A moment hierarchy for spins 3/2 on a polyhedron of 8 triangles and 8 quadrilaterals

All 14 sites have spin s = 3/2. H = Σ J Sᵢ·Sⱼ over 28 bonds:
J = 1 on the path 1–2–…–14, 1–7, 1–9, 2–5, 2–10, 3–12, 4–6, 4–12, 4–13, 5–7, 6–14, 7–9, 8–14, 9–11, 10–12, 11–14
It has 2.7×10⁸ states and 8 site symmetries. Enclose its ground-state energy E₀.

Bounds, including those in the coupled state's steps, are rounded outwards (lower ones down, upper ones up). Gaps and percentages come from the printed bounds.

Luttinger–Tisza. As a matrix, J + diag(μ) ⪰ 0 for μ = 3 on {1,3,4,7,8,9,12,13}, 4 on {2,14} and 2 on {5,6,10,11}. Then H + ½Σ μSᵢ² is a sum of squares, and E₀ ≥ −½Σ μ s(s+1) = −½(8×3×3.75 + 2×4×3.75 + 4×2×3.75) ≥ −75.000. With s² instead, unentangled states have ⟨H⟩ ≥ −45.000.

Or split H into solvable pieces and their symmetry images, and add up the minima. S(A) sums the spins on the sites A:
  S₂·S(1,3,5,10) ≥ −(3/2)×(6 + 1) = −10.5; likewise S₁₄·S(6,8,11,13)
  0.5 S₄·S(3,5,6,13) ≥ −0.5×(3/2)×(6 + 1) = −5.25; likewise S₇·S(1,5,6,8), S₉·S(1,8,10,11) and S₁₂·S(3,10,11,13)
  0.25 S(1,7,9)² ≥ 0.25×(1/2)×(3/2) = 0.1875; likewise S(3,4,12)², S(4,12,13)² and S(7,8,9)²
  0.25 S(4,5,6)² ≥ 0.25×(1/2)×(3/2) = 0.1875; likewise S(5,6,7)², S(9,10,11)² and S(10,11,12)²
Pairs in several pieces get their full J: 2×0.5 = 1 on 1–7, 4–5, 4–12, 5–6 (and pairs equivalent by symmetry). Subtract the squares' s(s+1) terms, 6×3.75 = 22.5. So E₀ ≥ −2×10.5 − 4×5.25 + 4×0.1875 + 4×0.1875 − 22.5 = −63. Luttinger–Tisza's optimum would make S₂·S(1,3,5,10) ≈ −15.0, below its minimum.

From above, couple spins of sizes a and b to c (a ⊗ b → c), step by step. In a coupled state Sᵢ acts as gᵢS(A) (projection theorem), with g = 1 at first. Joining A to B adds the energy K times the product S(A)·S(B), where K = Σ J gᵢgⱼ over the bonds between them:
  Align S(2,9,12) to 9/2: g = 1/3.
  Align S(3,5) to 3: g = 1/2.
  Align S(6,8,11,13) to 6: g = 1/4.
  S(6,8,11,13) with S₁₄, 6 ⊗ 3/2 → 9/2: product (24.75 − 42 − 3.75)/2 = −10.5, K = 4×1×(1/4) = 1, energy −10.5; g scales by (42 − 10.5)/24.75 = 14/11 and −3/11.
  S(3,5) with S(6,8,11,13,14), 3 ⊗ 9/2 → 15/2: product (63.75 − 12 − 24.75)/2 = 13.5, K = 1×(7/22)×(1/2) = 7/44, energy 189/88; g scales by (12 + 13.5)/63.75 = 2/5 and 3/5.
  S(3,5,6,8,11,13,14) with S₄, 15/2 ⊗ 3/2 → 6: product (42 − 63.75 − 3.75)/2 = −12.75, K = 2×1×(1/5) + 2×1×(21/110) = 43/55, energy −2193/220; g scales by (63.75 − 12.75)/42 = 17/14 and −3/14.
  S₁ with S(3,4,5,6,8,11,13,14), 3/2 ⊗ 6 → 15/2: product (63.75 − 3.75 − 42)/2 = 9, K = 0, energy 0; g scales by (3.75 + 9)/63.75 = 1/5 and 4/5.
  S(1,3,4,5,6,8,11,13,14) with S₇, 15/2 ⊗ 3/2 → 6: product (42 − 63.75 − 3.75)/2 = −12.75, K = 1×(1/5) + 1×(34/175) + 2×1×(51/275) = 1473/1925, energy < −9.7562; g scales by (63.75 − 12.75)/42 = 17/14 and −3/14.
  S(1,3…8,11,13,14) with S₁₀, 6 ⊗ 3/2 → 15/2: product (63.75 − 42 − 3.75)/2 = 9, K = 1×(867/3850) = 867/3850, energy 7803/3850; g scales by (42 + 9)/63.75 = 4/5 and 1/5.
  S(1,3…8,10,11,13,14) with S(2,9,12), 15/2 ⊗ 9/2 → 3: product (12 − 63.75 − 24.75)/2 = −38.25, K = 2×1×(34/175)×(1/3) + 3×1×(1156/6125)×(1/3) + 1×(−204/1225)×(1/3) + 1×(−6/35)×(1/3) + 4×1×(1734/9625)×(1/3) + 3×1×(1/5)×(1/3) > 0.645813, energy < −24.7023.
So E₀ ≤ −10.5 + 189/88 − 2193/220 − 9.7562 + 7803/3850 − 24.7023 < −50.752, with S = 3.

Matrix-product states of spin 3 keeping 10, 30, 100 and 300 multiplets (8 s) certify E₀ ≤ −52.436, −53.068, −53.158 and −53.162. From below, minimize ⟨H⟩ over moments that obey ⟨O†O⟩ ≥ 0 for O in a growing span of operators, and two commutator conditions that any ground state meets. Quadratics are Sᵢ·Sⱼ, Sᵢ×Sⱼ and the symmetric traceless tensors SᵢᵃSⱼᵇ (also with i = j). Gaps are relative to the best trial energy, −53.162:
  the identity and the 14 spins, which is Luttinger–Tisza with the best μ (21 moments, <0.1 s): E₀ ≥ −75.000, gap 41%
  + quadratics on the 28 bonds (239 moments, 0.1 s): E₀ ≥ −54.390, gap 2.3%
  + quadratics on 72 pairs within distance 2 (625 moments, 0.7 s): E₀ ≥ −53.535, gap 0.70%
  + quadratics on all 91 pairs (649 moments, 0.8 s): E₀ ≥ −53.406, gap 0.46%
  + ⟨[H, Sᵢ·Sⱼ×Sₖ]⟩ = 0 (649 moments, 0.9 s): E₀ ≥ −53.395, gap 0.44%
  + ⟨[O†, [H, O]]⟩ ≥ 0 (649 moments, 3 s): E₀ ≥ −53.359, gap 0.37%
  + Sᵢ(Sⱼ·Sₖ) and Sᵢ·Sⱼ×Sₖ on connected sites (4685 moments, 33 s): E₀ ≥ −53.189, gap 0.051%
So −3.7993 ≤ E₀/14 ≤ −3.7972. Entanglement gains at least −45 + 53.162 = 8.162, and the enclosure's width, 0.027, is 0.33% of that.

The quadratics gain 21.594 in reaching −53.406. That bound falls to −55.291 (9% of the gain lost) without Sᵢ·Sⱼ, falls to −64.753 (53% of the gain lost) without Sᵢ×Sⱼ and barely changes without the tensors.

Uncertified mean ⟨Sᵢ·Sⱼ⟩ in the last relaxation (trial state in brackets), for 40 of the 91 pairs:
  distance 1: −2.53 (−2.53) on 4 pairs like 1–2, −2.49 (−2.49) on 8 pairs like 1–7, −2.56 (−2.56) on 4 pairs like 2–5, −2.60 (−2.60) on 8 pairs like 4–5, 1.87 (1.88) on 2 pairs like 4–12, 2.07 (2.08) on 2 pairs like 5–6
  distance 2: 2.09 (2.10) on 2 pairs like 1–3
  distance 3: −1.98 (−1.99) on 8 pairs like 1–4
  distance 4: 2.01 (2.01) on 2 pairs like 1–13
The pieces' gap of 19% arises as the trial state's unrounded correlations give S₂·S(1,3,5,10) ≈ −10.18 against −10.5, 0.5 S₄·S(3,5,6,13) ≈ −5.09 against −5.25, 0.25 S(1,7,9)² ≈ 1.3 against 0.1875 and 0.25 S(4,5,6)² ≈ 1.3 against 0.1875.

With ⟨H⟩ at most the trial energy, quadratics and commutators certify that in any ground state ⟨Sᵢ·Sⱼ⟩, averaged over the 2 pairs like 5–6, is in [1.2, 2.14], out of [−3.75, 2.25]. Likewise 8.9 ≤ S(S+1) ≤ 13, so the total spin is 3.